Ground-state energy of a 1:2:1 mixture of vortices with Z = 1, 3 and 8 in 2 dimensions

Classical vortices of the species P, Q and R, with charges Z = 1, 3 and 8, fill a plane in the proportions 1:2:1. The pair energy is −Z_i Z_j ln r. A rigid background of charge density −1 neutralizes them, so a formula unit takes the area 15. Bound E₀, the infimum of the energy per formula unit PQ₂R over all periodic arrangements, with any cell.

Bounds are rounded outwards (lower ones down, upper ones up). Gaps and other differences come from the printed bounds.

Spread each charge over a disc of radius a. That can only lower the repulsions, and the smeared system's field energy is nonnegative. Undoing the self-energy and the change in the background's attraction leaves (Z²/2)(ln a − 1/4) − πZa²/4 per particle (Onsager, Lieb and Narnhofer). With one radius for all, the best area is ΣZ²/ΣZ = 83/15, so a = 1.327 and E₀ ≥ −19.38 (bounds use the unrounded a). It's better to let each cover just the background that it neutralizes, which gives Z²(½ ln a − 3/8):
species | a | bound per particle | number
P | 0.56419 | −0.66119 | 1
Q | 0.97721 | −3.47877 | 2
R | 1.5958 | −9.04462 | 1
The sum is E₀ ≥ −16.6634.

Neutral crystals can coexist as thick slabs, and their energies add. The table gives Ewald energies per particle. It has the pure crystals and the best compounds tried (overall or for this composition), whose free parameters are tuned within a range.
formula | structure type | if unmixed | change | value, at most
P | triangular | – | – | −0.660558
Q | triangular | – | – | −3.473150
R | triangular | – | – | −9.004693
PR | checkerboard | −4.832626 | 0.0026 | −4.830004
PR₂ | double rows (b/a = 3.74) | −6.223315 | 0.0028 | −6.220516
P₂Q | double rows (b/a = 2.75) | −1.598089 | −0.00034 | −1.598432
P₆R | triangles in triangles | −1.852577 | −0.0044 | −1.856996
The lowest combination with the right composition is 2 Q + (5/6) R + (1/6) P₆R, with E ≤ −16.6167. Here P₆R is p6mm with a = 4.021, R at (0, 0), P at (0.422, 0.844). This state is 0.0467 above the better smearing bound. Overlaps account (from unrounded values) for 0.1% (P–P), 0.5% (P–R), 3.0% (Q–Q) and 9.0% (R–R), and field energy for the rest.

More generally, replace each pair energy by a smooth h_ij(r) that is no larger. If the matrix of Fourier transforms ĥ_ij(k) is positive semidefinite, the sum of h over all pairs and self-pairs is a sum of squares over k, so keeping k = 0 alone gives E₀ ≥ [Σ n_i n_j ∫(h_ij − v_ij)/15 − Σ n_i h_ii(0)]/2, where n = 1, 2, 1 and v_ij is the true pair energy. A semidefinite program takes h_ij as a Gaussian-smoothed pair energy plus a polynomial in r² times a Gaussian, and interval arithmetic verifies it. Its dual is the relaxed optimum, a set of neighbour shells (uncertified, and counted only above 0.02 neighbours) that no crystal need have. The uniform discs aren't among these functions, which is why a low degree can do worse. The table has the nearest shell of the pairs with R. Gaps are relative to ΣZ² = 83, the coupling of a formula unit.
method | R around P | R around Q | R around R | lower bound | gap | seconds (per Gaussian width)
one radius | – | – | – | −19.38 | 3.3% | –
own radii | – | – | – | −16.6634 | 0.056% | –
degree 3 | – | 1.31 at 2.66 | 14.5 at 3.48 | −17.007 | 0.47% | 1.1
degree 7 | 2.4 at 2.08 | 1.82 at 2.49 | 2.69 at 3.10 | −16.6555 | 0.047% | 1.9
degree 15 | 2.2 at 2.07 | 1.79 at 2.48 | 2.64 at 3.09 | −16.6400 | 0.028% | 3.6
degree 25 | 2.07 at 2.07 | 2.04 at 2.47 | 2.29 at 3.09 | −16.6393 | 0.027% | 8.3
So −16.6393 ≤ E₀ ≤ −16.6167. For comparison, Q has 6 Q around Q at 1.86; R has 6 R around R at 3.04; P₆R has 2 P around P at 1.07, 2 R around P at 2.08 and 6 R around R at 4.02.

Do the species mix? For one species with Z = 1 at density 1, the same method proves an energy ε of at least −0.6605588 per particle. By scaling, a fully separated state, whatever its crystals, has E ≥ Σ n Z²(ε + ¼ ln Z) ≥ −16.6116, and the pure crystals above give E ≤ −16.6115. The combination above is lower, so mixing saves between 0.0051 and 0.0278 per formula unit.